A sum of squares for a compass model in a field on an infinite stub chain

Each site has a spin ½ with Pauli matrices X, Y, Z, and a string is a product of these. H is the sum of h over all shifts of the site numbers by multiples of 3. Enclose the ground-state energy per cell, e₀, for
  (a) h = 3Y₁Y₂ + 3Z₁Z₃ + 3X₃X₄ − X₁ − X₂ − X₃
  (b) h = −Y₁Y₂ − X₁X₃ − Z₃Z₄ − Z₁ − Z₂ − Z₃
  (c) h = Y₁Y₂ + X₁X₃ + Z₃Z₄ − X₁ − X₂ − X₃

Bounds are rounded outwards (lower ones down, upper ones up). Unless stated otherwise, percentages come from the rounded numbers as printed.

(a) Giving each term its own lowest eigenvalue, e₀ ≥ −12. The aim is to write the energy as a constant plus squares A†A, whose means cannot be negative. H is unchanged by shifts. Average the ground state over them, and write ≃ between operators that then have equal means. In A†A, two strings with real coefficients leave a cross term only if they commute, and a relative factor i reverses that. Take
  A₁ = 6 + 3X₃X₄ − X₃ + 4Y₄Y₅ − 2X₄ − 2iX₃Z₄Y₅
    A₁†A₁ = 70 + 56X₃X₄ − 24X₃ + 36Y₄Y₅ − 30X₄ ≃ 70 + 56X₃X₄ − 24X₃ + 36Y₁Y₂ − 30X₁
  A₂ = 8 + 9Y₁Y₂ − 3X₂ + 4iY₁Z₂ + iZ₁Y₃ − 4iZ₁Y₃X₄
    A₂†A₂ = 187 + 120Y₁Y₂ − 120X₂ − 18X₁Y₂Y₃ + 72X₁Y₂Y₃X₄ − 8X₄ ≃ 187 + 120Y₁Y₂ − 120X₂ − 18X₁Y₂Y₃ + 72X₁Y₂Y₃X₄ − 8X₁
  A₃ = 7Z₁ + 8Z₃ − iY₃ − 3iX₁Y₂ + 4iY₃X₄
    A₃†A₃ = 139 + 112Z₁Z₃ + 42Y₁Y₂ − 16X₃ + 64X₃X₄ + 6X₁Y₂Y₃ − 8X₄ − 24X₁Y₂Y₃X₄ ≃ 139 + 112Z₁Z₃ + 42Y₁Y₂ − 16X₃ + 64X₃X₄ + 6X₁Y₂Y₃ − 8X₁ − 24X₁Y₂Y₃X₄
Let W = 3A₁†A₁ + A₂†A₂ + 3A₃†A₃, and compare it with the energy term by term:
operator | coefficient in W | in 120h
Y₁Y₂ | 3·36 + 120 + 3·42 = 354 | 360
Z₁Z₃ | 3·112 = 336 | 360
X₃X₄ | 3·56 + 3·64 = 360 | 360
X₁ | 3·(−30) − 8 + 3·(−8) = −122 | −120
X₂ | −120 | −120
X₃ | 3·(−24) + 3·(−16) = −120 | −120
X₁Y₂Y₃ | −18 + 3·6 = 0 | 0
X₁Y₂Y₃X₄ | 72 + 3·(−24) = 0 | 0
1 | 3·70 + 187 + 3·139 = 814 | 0
So 120h ≃ W − 814 + 6Y₁Y₂ + 24Z₁Z₃ + 2X₁. As ⟨W⟩ ≥ 0 and no string's mean exceeds 1 in size, e₀ ≥ (−814 − 6 − 24 − 2)/120 = −7.05.

For an upper bound, take the state (unnormalized, with Z = 1 on ↑), repeated every three sites:
  |↑↑↑⟩ + 2|↑↑↓⟩ + 3|↑↓↑⟩ + 5|↑↓↓⟩ − 5|↓↑↑⟩ − 3|↓↑↓⟩ − 2|↓↓↑⟩ − |↓↓↓⟩ on sites 1, 2 and 3, with ⟨X₁⟩ = −22/39, ⟨X₂⟩ = 2/3, ⟨X₃⟩ = 34/39, ⟨Y₁Y₂⟩ = −2/3, ⟨Z₁Z₃⟩ = −19/39
A term's mean is the product of its parts' means in the blocks. This gives ⟨h⟩ = 3·(−2/3) + 3·(−19/39) + 3·(34/39)·(−22/39) + 22/39 − 2/3 − 34/39 = −999/169 ≤ −5.9112.

Hence −7.05 ≤ e₀ ≤ −5.9112, a gap of 19% of the trial energy's depth below the spectrum's mean (at 0). A ring of 12 sites gives −6.030 (uncertified). Of the unrounded lower bound's slack in that ring, in shares rounded to add up, the squares in turn hold 34%, 14%, 40%, and the leftover terms 12%.

(b) Term by term, e₀ ≥ −6. Average as before. Take
  A₁ = 3 − 3Z₂ − iY₁X₂
    A₁†A₁ = 19 − 18Z₂ − 6Y₁Y₂
  A₂ = 1 − 3Z₃Z₄ − 3Z₃ + 5Z₄ + 2iX₁Y₃
    A₂†A₂ = 48 − 36Z₃Z₄ − 36Z₃ + 28Z₄ − 12X₁X₃Z₄ − 12X₁X₃ ≃ 48 − 36Z₃Z₄ − 36Z₃ + 28Z₁ − 12X₁X₃Z₄ − 12X₁X₃
  A₃ = 2 − 6X₁X₃ − Z₄ − 5iY₁X₃ + 2iZ₁Y₂X₃
    A₃†A₃ = 70 − 24X₁X₃ − 4Z₄ + 12X₁X₃Z₄ − 60Z₁ − 24Y₁Y₂ ≃ 70 − 24X₁X₃ − 64Z₁ + 12X₁X₃Z₄ − 24Y₁Y₂
Let W = 2A₁†A₁ + A₂†A₂ + A₃†A₃:
operator | in W | in 36h
Y₁Y₂ | 2·(−6) − 24 = −36 | −36
X₁X₃ | −12 − 24 = −36 | −36
Z₃Z₄ | −36 | −36
Z₁ | 28 − 64 = −36 | −36
Z₂ | 2·(−18) = −36 | −36
Z₃ | −36 | −36
X₁X₃Z₄ | −12 + 12 = 0 | 0
1 | 2·19 + 48 + 70 = 156 | 0
So 36h ≃ W − 156. As ⟨W⟩ ≥ 0, e₀ ≥ −13/3 ≥ −4.3334.

For an upper bound, take the state, repeated every three sites:
  7|↑↑↑⟩ + |↓↑↓⟩ − |↓↓↑⟩ on sites 1, 2 and 3, with ⟨Z₁⟩ = 47/51, ⟨Z₂⟩ = ⟨Z₃⟩ = 49/51, ⟨X₁X₃⟩ = ⟨Y₁Y₂⟩ = 14/51
This gives ⟨h⟩ = −14/51 − 14/51 − (49/51)·(47/51) − 47/51 − 49/51 − 49/51 ≤ −4.2775.

Hence −4.3334 ≤ e₀ ≤ −4.2775, a gap of 1.3% of the trial energy's depth below the spectrum's mean (at 0). A ring of 12 sites gives −4.283. The squares hold 6%, 65%, 29%.

(c) Term by term, e₀ ≥ −6. Average as before. Take
  A₁ = 5 + 8Y₄Y₅ + iY₃Z₄ + 7iY₄Z₅ − iX₁Y₃Z₄
    A₁†A₁ = 140 + 80Y₄Y₅ − 16Y₃X₄Y₅ − 112X₅ + 16X₁Y₃X₄Y₅ − 2X₁ ≃ 140 + 80Y₁Y₂ − 16Y₃X₄Y₅ − 112X₂ + 16X₁Y₃X₄Y₅ − 2X₁
  A₂ = 3 + 3X₁X₃ − 3X₁ − 3X₃ + iZ₃Y₄
    A₂†A₂ = 37 + 36X₁X₃ − 36X₁ − 36X₃ + 6X₁Y₃Y₄ − 6Y₃Y₄
  A₃ = 10 + 12Z₃Z₄ + 4Y₄Y₅ − 3X₄ − 4iY₃Z₄ + 4iX₁Y₃Z₄
    A₃†A₃ = 301 + 240Z₃Z₄ + 80Y₄Y₅ − 60X₄ − 96X₃ + 96X₁X₃ + 32Y₃X₄Y₅ − 32X₁Y₃X₄Y₅ + 24Y₃Y₄ − 24X₁Y₃Y₄ − 32X₁ ≃ 301 + 240Z₃Z₄ + 80Y₁Y₂ − 92X₁ − 96X₃ + 96X₁X₃ + 32Y₃X₄Y₅ − 32X₁Y₃X₄Y₅ + 24Y₃Y₄ − 24X₁Y₃Y₄
Let W = 2A₁†A₁ + 4A₂†A₂ + A₃†A₃:
operator | in W | in 240h
Y₁Y₂ | 2·80 + 80 = 240 | 240
X₁X₃ | 4·36 + 96 = 240 | 240
Z₃Z₄ | 240 | 240
X₁ | 2·(−2) + 4·(−36) − 92 = −240 | −240
X₂ | 2·(−112) = −224 | −240
X₃ | 4·(−36) − 96 = −240 | −240
Y₃X₄Y₅ | 2·(−16) + 32 = 0 | 0
X₁Y₃X₄Y₅ | 2·16 − 32 = 0 | 0
X₁Y₃Y₄ | 4·6 − 24 = 0 | 0
Y₃Y₄ | 4·(−6) + 24 = 0 | 0
1 | 2·140 + 4·37 + 301 = 729 | 0
So 240h ≃ W − 729 − 16X₂. Thus e₀ ≥ (−729 − 16)/240 = −149/48 ≥ −3.1042.

For an upper bound, take the state, repeated every three sites:
  3|↑↑↑⟩ + |↑↑↓⟩ + 3|↑↓↑⟩ + 5|↑↓↓⟩ + 7|↓↑↑⟩ + 6|↓↑↓⟩ + 3|↓↓↓⟩ on sites 3, 4 and 5, with ⟨X₃⟩ = 14/23, ⟨X₄⟩ = 32/69, ⟨X₅⟩ = 20/23, ⟨Z₃Z₄⟩ = −50/69, ⟨Y₄Y₅⟩ = −11/23
This gives ⟨h⟩ = −11/23 + (32/69)·(14/23) − 50/69 − 32/69 − 20/23 − 14/23 = −4543/1587 ≤ −2.8626.

Hence −3.1042 ≤ e₀ ≤ −2.8626, a gap of 8.4% of the trial energy's depth below the spectrum's mean (at 0). A ring of 12 sites gives −2.950. The squares hold 17%, 26%, 52%, and the leftover terms 5%.